Ising square-lattice fragment of seven spins with a mode that stretches one bond and shortens another

With Pauli matrices X, Y, Z, and no cut-off on the quanta, whose energy is the unit,
H = h + a†a + gV(a + a†), g = 1,
h = X₁ + X₂ + X₃ + X₄ + X₅ + X₆ + X₇ + Z₁Z₂ + Z₂Z₃ + Z₂Z₅ + Z₃Z₄ + Z₄Z₅ + Z₄Z₆ + Z₆Z₇,
V = Z₁Z₂ − Z₄Z₅.
Enclose the lowest energy E.

Bounds are rounded outwards (lower ones down, upper ones up). Gaps come from the printed numbers.

h has the lowest level −9.154. With |A|² = A†A, dropping |a + gV|² leaves h − V² ≥ −11.175, where
V² = 2 − 2Z₁Z₂Z₄Z₅.
The bound ignores the commutators
C = [h, V] = −2i(Y₁Z₂ + Z₁Y₂ − Y₄Z₅ − Z₄Y₅),
D = [V, C] = −4(X₁ + X₂ + X₄ + X₅),
C†C = 16 + 8(X₁X₂ + X₄X₅) − 8(Y₁Z₂Y₄Z₅ + Y₁Z₂Z₄Y₅ + Z₁Y₂Y₄Z₅ + Z₁Y₂Z₄Y₅).

Eigenstates have ⟨[H, Va]⟩ = ⟨(C − V)a − gV²⟩ = 0. Adding cg times this and its adjoint turns the square into |a + g(1 − c)V − gcC|², and leaves h − g²[(1 + c²)V² − c(1 − c)D + c²C†C]. Its lowest level, a lower bound on E for any c, is at least −10.908 at c = 0.03, −10.775 at 0.05, −10.606 at 0.1, −10.723 at 0.15 and −11.298 at 0.2 (near the best of eleven values tried, 50 ms in all). For c = 0.1 the operator is
h − 1.01V² + 0.09D − 0.01C†C = −2.18 + 0.64(X₁ + X₂ + X₄ + X₅) + X₃ + X₆ + X₇ − 0.08(X₁X₂ + X₄X₅) + Z₁Z₂ + Z₂Z₃ + Z₂Z₅ + Z₃Z₄ + Z₄Z₅ + Z₄Z₆ + Z₆Z₇ + 0.08(Y₁Z₂Y₄Z₅ + Y₁Z₂Z₄Y₅ + Z₁Y₂Y₄Z₅ + Z₁Y₂Z₄Y₅) + 2.02Z₁Z₂Z₄Z₅.

The adiabatic bound works with the coordinate q = (a + a†)/2 instead. The zero-point energy of an oscillator of frequency κ gives a†a ≥ (1 − κ²)q² − (1 − κ)/2, and what is left can be minimized at each q. The lowest level of h + 2qV is concave in q, so it lies above its chords, and its slope is at most 4 in size. At q = −2.4, −2, …, 2.4 it is at least −15.948, −14.422, −12.933, −11.523, −10.296, −9.474, −9.154, −9.206, −9.658, −10.61, −11.892, −13.317, −14.807. With κ = 0.05 the worst piece is −6.977 + 3.7225q + 0.9975q² − 0.475, at q ≈ −1.866, so E ≥ −10.925. A finer and wider grid gives −10.920 at κ = 0.05, and a coherent state at q = −1.9 gives E ≤ −10.434.

Ritz gives −9.422 with 1 quantum, −9.645 with 2, −10.091 with 4, −10.443 with 8 and −10.4766931 with 16. From below, E ≥ x if every 128×128 pivot Fₙ = h + n − x − (n + 1)g²VFₙ₊₁⁻¹V is positive, where a completed square shows Fₙ ≥ n/2 for large n. With that and Ritz at 31 quanta, E is in [−10.4766968, −10.4766967] (0.6 s). Relative to the shift from h's level (≈ 1.32) the gaps are 53% (square), 9.8% (commutator) and 34% (adiabatic).

uncertified means | h | V² | D | C†C
lowest level at c = 0 | −8.26 | 2.92 | 10.26 | 16.39
at c = 0.1 | −7.53 | 3.43 | 6.18 | 16.82
Ritz state, with ⟨a†a⟩ ≈ 3.3 | −7.05 | 3.66 | 4.48 | 19.33

As g varies, with the lower bounds on the left:
g | square | commutator (c) | adiabatic (κ) | E | coherent state
0.25 | −9.226 | −9.183 (0.15) | −9.210 (0.92) | [−9.170, −9.169] | −9.155
0.5 | −9.481 | −9.287 (0.15) | −9.320 (0.75) | [−9.226, −9.225] | −9.161
0.75 | −10.055 | −9.575 (0.15) | −9.605 (0.25) | [−9.407, −9.406] | −9.191
1 | −11.175 | −10.606 (0.1) | −10.920 (0.05) | [−10.477, −10.476] | −10.434
1.5 | −15.483 | −15.217 (0.05) | −15.675 (0.05) | [−15.184, −15.183] | −15.176
2 | −22.240 | −22.108 (0.03) | −22.589 (0) | [−22.090, −22.089] | −22.087